Local energies for a lattice exciton on an open chain of three sites

The bonds ⟨ij⟩ are 1–2, 2–3. An electron hops with amplitude −t and a hole with −t′. They have energy U on the same site and V on bonded sites. Enclose the lowest eigenvalue E₀ for
  (a) t = 2; t′ = 1; U = −3; V = 0
  (b) t = 2; t′ = 1; U = −4; V = −1
  (c) t = 2; t′ = 3; U = −6; V = 0

Bounds are rounded outwards (lower ones down, upper ones up). Percentages come from the rounded numbers as printed.

(a) Let ψ depend on the particles' sites, in the order named. No off-diagonal element is positive, so by Perron–Frobenius some ground state is nonnegative and has every symmetry. Up to the site permutation (1 3), the amplitudes (with their weights) are ψ₁ on [1,1] (2), ψ₂ on [1,2] (2), ψ₃ on [1,3] (2), ψ₄ on [2,1] (2), ψ₅ on [2,2] (1). The weight w counts the configurations that share an amplitude. H is symmetric for the squared norm Σ wψ², and ⟨H⟩ = Σ wψ(Hψ)/Σ wψ². On the amplitudes, H acts as
  (Hψ)₁ = −3ψ₁ − ψ₂ − 2ψ₄
  (Hψ)₂ = −ψ₁ − ψ₃ − 2ψ₅
  (Hψ)₃ = −ψ₂ − 2ψ₄
  (Hψ)₄ = −2ψ₁ − 2ψ₃ − ψ₅
  (Hψ)₅ = −4ψ₂ − 2ψ₄ − 3ψ₅
The row sums are −6, −4, −3, −5, −9, so E₀ ≥ −9 (Gershgorin).

For any positive ψ, the lowest level is a weighted average of the entry-by-entry ratios Hψ/ψ, as the overlap of ψ with that nonnegative ground state shows. So the least ratio is a lower bound (Barta), while ⟨H⟩ is an upper bound. ψ = (1, 1, 1, 1, 2) gives Hψ = (−6, −6, −3, −6, −12), with ratios −6, −6, −3, −6, −6. The least gives E₀ ≥ −6, and ⟨H⟩ = (−12 − 12 − 6 − 12 − 24)/(2 + 2 + 2 + 2 + 4) = −11/2 = −5.5.

ψ = (8, 8, 4, 7, 17) gives Hψ = (−46, −46, −22, −41, −97), with ratios of about −5.75, −5.75, −5.5, −5.86, −5.71. The least gives E₀ ≥ −41/7 ≥ −5.8572, and ⟨H⟩ = (−736 − 736 − 176 − 574 − 1649)/(128 + 128 + 32 + 98 + 289) = −3871/675 ≤ −5.7348.

ψ = (40, 39, 19, 35, 82) gives Hψ = (−229, −223, −109, −200, −472), with ratios of about −5.725, −5.72, −5.74, −5.71, −5.76. The least gives E₀ ≥ −236/41 ≥ −5.7561, and ⟨H⟩ = (−18320 − 17394 − 4142 − 14000 − 38704)/(3200 + 3042 + 722 + 2450 + 6724) ≤ −5.7355.

Hence −5.7561 ≤ E₀ ≤ −5.7355, a gap of 0.75% of the trial energy's depth below the best unsymmetrized configuration (at −3). Numerically (uncertified) E₀ ≈ −5.7356, so the lower bound has over 99% of the slack.

(b) Now
  (Hψ)₁ = −4ψ₁ − ψ₂ − 2ψ₄
  (Hψ)₂ = −ψ₁ − ψ₂ − ψ₃ − 2ψ₅
  (Hψ)₃ = −ψ₂ − 2ψ₄
  (Hψ)₄ = −2ψ₁ − 2ψ₃ − ψ₄ − ψ₅
  (Hψ)₅ = −4ψ₂ − 2ψ₄ − 4ψ₅
The row sums are −7, −5, −3, −6, −10, so E₀ ≥ −10.

ψ = (1, 1, 1, 1, 2) gives Hψ = (−7, −7, −3, −7, −14), with ratios −7, −7, −3, −7, −7. The least gives E₀ ≥ −7, and ⟨H⟩ = (−14 − 14 − 6 − 14 − 28)/(2 + 2 + 2 + 2 + 4) = −19/3 ≤ −6.3333.

ψ = (9, 9, 4, 8, 19) gives Hψ = (−61, −60, −25, −53, −128), with ratios of about −6.78, −6.67, −6.25, −6.625, −6.74. The least gives E₀ ≥ −61/9 ≥ −6.7778, and ⟨H⟩ = (−1098 − 1080 − 200 − 848 − 2432)/(162 + 162 + 32 + 128 + 361) = −5658/845 ≤ −6.6958.

ψ = (42, 41, 17, 36, 87) gives Hψ = (−281, −274, −113, −241, −584), with ratios of about −6.69, −6.68, −6.65, −6.69, −6.71. The least gives E₀ ≥ −584/87 ≥ −6.7127, and ⟨H⟩ = (−23604 − 22468 − 3842 − 17352 − 50808)/(3528 + 3362 + 578 + 2592 + 7569) ≤ −6.6977.

Hence −6.7127 ≤ E₀ ≤ −6.6977, a gap of 0.56% of the trial energy's depth below the best unsymmetrized configuration (at −4). Numerically E₀ ≈ −6.6978, so the lower bound has over 99% of the slack.

(c) Now
  (Hψ)₁ = −6ψ₁ − 3ψ₂ − 2ψ₄
  (Hψ)₂ = −3ψ₁ − 3ψ₃ − 2ψ₅
  (Hψ)₃ = −3ψ₂ − 2ψ₄
  (Hψ)₄ = −2ψ₁ − 2ψ₃ − 3ψ₅
  (Hψ)₅ = −4ψ₂ − 6ψ₄ − 6ψ₅
The row sums are −11, −8, −5, −7, −16, so E₀ ≥ −16.

ψ = (1, 1, 1, 1, 2) gives Hψ = (−11, −10, −5, −10, −22), with ratios −11, −10, −5, −10, −11. The least gives E₀ ≥ −11, and ⟨H⟩ = (−22 − 20 − 10 − 20 − 44)/(2 + 2 + 2 + 2 + 4) = −29/3 ≤ −9.6666.

ψ = (7, 6, 3, 6, 14) gives Hψ = (−72, −58, −30, −62, −144), with ratios of about −10.29, −9.67, −10, −10.33, −10.29. The least gives E₀ ≥ −31/3 ≥ −10.3334, and ⟨H⟩ = (−1008 − 696 − 180 − 744 − 2016)/(98 + 72 + 18 + 72 + 196) = −387/38 ≤ −10.1842.

ψ = (33, 27, 14, 29, 67) gives Hψ = (−337, −275, −139, −295, −684), with ratios of about −10.21, −10.19, −9.93, −10.17, −10.21. The least gives E₀ ≥ −337/33 ≥ −10.2122, and ⟨H⟩ = (−22242 − 14850 − 3892 − 17110 − 45828)/(2178 + 1458 + 392 + 1682 + 4489) ≤ −10.1894.

Hence −10.2122 ≤ E₀ ≤ −10.1894, a gap of 0.54% of the trial energy's depth below the best unsymmetrized configuration (at −6). Numerically E₀ ≈ −10.1898, so the lower bound has 98% of the slack.